Bound states of a network with seven attractive vertices and two leads

The wires are AB, AC, BD, BE, CH, DI, EF, EG, EH, FG, FI, IJ, IL, JK, KL of length 1. Half-infinite leads start at B and F. A continuous ψ has the energy ∫ψ′² + Σαψ(vertex)², with α = −3 at C, J and L; α = −2 at A, E, H and K; α = 0 at B, F and I; α = 2 at D and G. Count the levels λ = −κ² below the continuum, and bound them.

Bounds on λ and κ are rounded outwards (lower ones down, upper ones up), and for the supersolution κ coth κℓ is rounded down and κ/sinh κℓ up. Percentages and factors come from the printed bounds, and are rounded up.

For given vertex values, named after the vertices, the least energy is approached with ψ linear on the wires and nearly constant on the leads:

3B² − C² + 4D² + 2E² + 3F² + 4G² + 4I² − J² − L² − 2AB − 2AC − 2BD − 2BE − 2CH − 2DI − 2EF − 2EG − 2EH − 2FG − 2FI − 2IJ − 2IL − 2JK − 2KL
= −(C + A + H)² + (A − B + H)² + 4(D − B/4 − I/4)² + 4(G − E/4 − F/4)² + (11/4)(F − 5E/11 − 4I/11)² − (J + I + K)² + (K + I − L)² − 2L² + (149/44)(I − 11B/149 − 20E/149)² + (258/149)(B − 77E/129 + 149H/258)² + (65/129)(E − 4H/5)² − (9/10)H².

With four negative squares, there are exactly four negative levels.

Cutting every wire at its midpoint lowers all levels, and forcing ψ = 0 at a vertex's neighbours raises the lowest. Either way, each attractive vertex is left at the centre of a star, whose κ solves one equation.

vertex | cut star | pinned star
A, H, K | κ[2 tanh(κ/2)] = 2, κ ≤ 1.544 | unbound: Σ1/ℓ = 2 ≥ 2
C, J, L | κ[2 tanh(κ/2)] = 3, κ ≤ 1.981 | κ[2 coth(κ)] = 3, κ ≥ 1.28
E | κ[4 tanh(κ/2)] = 2, κ ≤ 1.044 | unbound: Σ1/ℓ = 4 ≥ 2

So −3.93 ≤ λ₁ ≤ −1.63.

For given vertex values, the least energy plus κ²∫ψ² is a quadratic form. Its matrix Q has the diagonal α + κ×(leads) + Σκ coth κℓ and the off-diagonals −κ/sinh κℓ. At κ = 1.7, (κ coth κℓ, κ/sinh κℓ) is (1.817, 0.643) for ℓ = 1. Rounded down and applied to (4, 1, 9, 2, 1, 2, 1, 4, 10, 52, 41, 52), Q gives

A: 1.634×4 − 0.643×(1 + 9) = 0.106
B: 7.151×1 − 0.643×(4 + 2 + 1) = 2.65
C: 0.634×9 − 0.643×(4 + 4) = 0.562
D: 5.634×2 − 0.643×(1 + 10) = 4.195
E: 5.268×1 − 0.643×(1 + 2 + 1 + 4) = 0.124
F: 7.151×2 − 0.643×(1 + 1 + 10) = 6.586
G: 5.634×1 − 0.643×(1 + 2) = 3.705
H: 1.634×4 − 0.643×(9 + 1) = 0.106
I: 7.268×10 − 0.643×(2 + 2 + 52 + 52) = 3.236
J: 0.634×52 − 0.643×(10 + 41) = 0.175
K: 1.634×41 − 0.643×(52 + 52) = 0.122
L: 0.634×52 − 0.643×(10 + 41) = 0.175

Such a positive vector with no negative row (a supersolution) makes Q positive semidefinite, so λ₁ ≥ −2.89. In general Q has one negative pivot for each level below −κ². Take the pivots from A to L.

At κ = 1.696 they are 1.63, 6.88, 0.364, 5.57, 5.19, 7.06, 5.47, 0.396, 7.12, 0.570, 0.901, 0.0052, and at 1.695 the negative one is L's −0.00040, so −2.8765 ≤ λ₁ ≤ −2.8730.
At κ = 1.663 they are 1.57, 6.75, 0.291, 5.51, 5.08, 6.94, 5.41, 0.0014, 6.78, 0.511, 0.737, −0.230, and at 1.662 the negative ones are H's −0.013 and L's −0.23, so −2.7656 ≤ λ₂ ≤ −2.7622.
At κ = 1.288 they are 1.00, 5.20, −0.658, 4.90, 3.90, 5.64, 4.70, 1.78, 5.77, −0.102, 6.78, 0.00045, and at 1.287 the negative ones are C's −0.66, J's −0.10 and L's −0.0024, so −1.6590 ≤ λ₃ ≤ −1.6563.
At κ = 0.639 they are 0.265, 0.738, −18.8, 4.01, 2.26, 3.65, 3.40, 0.0039, 1.84, −1.21, 0.988, −1.35, and at 0.638 the negative ones are C's −19, I's −0.60, K's −0.93 and L's −1.3, so −0.4084 ≤ λ₄ ≤ −0.4070.

Against those upper bounds, κ² of the deepest cut stars overstates the binding energies by at most 37%, 43%, a factor of 2.4 and a factor of 5.9, and the supersolution, with κ set just above the numerical ground state's, overstates the first by at most 0.60%.